O(3) quantum rotors on the plaquette square lattice

Each site of the infinite plaquette square lattice (disjoint 2×2 plaquettes, joined by link bonds) has a unit vector n with 3 components, whose squared angular momentum L² has levels l(l + 1). A site has 2 plaquette bonds and 2 link bonds.
H = ½ Σ L_i² − ¼ Σ_plaquette n_i·n_j − (1/8) Σ_link n_i·n_j.
Bound the ground-state energy per site, e.

Bounds are rounded outwards (lower ones down, upper ones up). Gaps come from the printed bounds.

Write the coupling as −(3/8)n·γn, where the matrix γ has 1/3 on plaquette bonds and 1/6 on link bonds. Then −1 ≤ γ ≤ 1, and dropping L² gives e ≥ −3/8. Next give each bond the share |γ_ij| of its ends' kinetic energy. Its ground state is rotation invariant, and there it is |γ_ij| times the pendulum L² − ¾ cos θ, with cos θ = n_i·n_j, which is tridiagonal on the zonal harmonics C_l, since cos θ C_l = ((l + 1)C_(l+1) + l C_(l−1))/(2l + 1). Its off-diagonal entries are negative, so putting any positive numbers in place of the C_l bounds it by the least ratio of a row's value to its C_l. Successive ratios C_l/C_(l−1) = 0.121, 0.0494, 0.0276, 1, 1, … give at least −0.09084. The shares add up to ½ per site, so e ≥ −0.0455.

Completing a square gives L_i² ≥ div F_i − F_i² for any tangent field F_i. For a matrix B = b(γ), let F_i be the part of (Bn)_i tangent to the sphere, and s = n_i·(Bn)_i. Then L_i² ≥ 2(B_ii − s) + s² − (Bn)_i², and s² − 2s ≥ −1. What is left of H is a quadratic form in unit vectors, which its extreme eigenvalue bounds, so
e ≥ tr b − 1/2 − ½ max(b² + ¾γ),
with the trace taken per site and the maximum over −1 ≤ γ ≤ 1. Closed walks, with steps u = 1/3 and v = 1/6, give tr γ² = 2u² + 2v² = 5/18, tr γ⁴ = 8u⁴ + 20u²v² + 8v⁴ = 1/6 and tr γ⁶ = 32u⁶ + 168u⁴v² + 168u²v⁴ + 32v⁶ = 85/729, while tr γ = tr γ³ = tr γ⁵ = 0.
b = 1.103 − 0.34γ has tr b = 1.103 and b² + ¾γ = 1.216609 − 0.00004γ + 0.1156γ² ≤ 1.3323, so e ≥ −0.0632.
b = 1.08 − 0.36γ − 0.071γ² has tr b ≈ 1.06028 and b² + ¾γ = 1.1664 − 0.0276γ − 0.02376γ² + 0.05112γ³ + 0.005041γ⁴ ≤ 1.1713, so e ≥ −0.0254.
b = 1.068 − 0.351γ − 0.068γ² − 0.024γ³ has tr b ≈ 1.04911 and b² + ¾γ = 1.140624 + 0.000264γ − 0.022047γ² − 0.003528γ³ + 0.021472γ⁴ + 0.003264γ⁵ + 0.000576γ⁶ ≤ 1.1407, so e ≥ −0.0213.
The spherical model's b = √(1.123 − ¾γ) has tr b ≥ 1.04164 by Gauss quadrature, so e ≥ −0.0199.

From above, independent rotors with |ψ|² = exp(κ cos θ) have ⟨cos θ⟩ = m(κ) = coth κ − 1/κ and energy ¼κm − (3/8)m². No κ that was tried goes below 0. Let h = ¾γn. The Jastrow state |ψ|² = exp(½β Σ n·h) has, by parts, the energy (¼β − ½)⟨n·h⟩. Take β = 0.97. Given the neighbours, n·h has the mean |h|m(β|h|). As m(x)/x falls, |h| ≤ 3/4, and ⟨h²⟩ ≥ 5/32 by Griffiths' inequality, ⟨n·h⟩ ≥ (5/24)m(0.7275) ≥ 0.04882, and e ≤ −0.0125.

The table collects the lower bounds, by the degree of b. Gaps to −0.0125 are relative to the best trial state's |e|, 0.0125.
method | e ≥ | gap | seconds
single bonds | −0.0455 | 264% | –
degree 1 | −0.0632 | 406% | 0.007
degree 2 | −0.0254 | 103% | 0.01
degree 3 | −0.0213 | 70% | 0.01
degree 5 | −0.0200 | 60% | 0.02
degree 8 | −0.0199 | 59% | 0.02
square root | −0.0199 | 59% | 0.2
So −0.0199 ≤ e ≤ −0.0125. Second-order perturbation theory gives −(1/16 + 1/64)/6 ≈ −0.0130, which isn't excluded. Spin waves give −3/8 + 0.825 ≈ 0.45, above a trial state.

With the coupling scaled, and the better lower bound's gap relative to the size of the upper bound:
factor | e ≥ (bonds) | e ≥ (square root) | e ≤ | state | gap
1/8 | −0.000738 | −0.000307 | −0.000203 | Jastrow | 51%
1/4 | −0.00293 | −0.00123 | −0.00081 | Jastrow | 52%
1/2 | −0.01163 | −0.00491 | −0.00322 | Jastrow | 52%
2 | −0.169 | −0.083 | −0.046 | Jastrow | 80%
4 | −0.548 | −0.350 | −0.181 | product | 93%
16 | −3.811 | −3.200 | −2.921 | product | 9.6%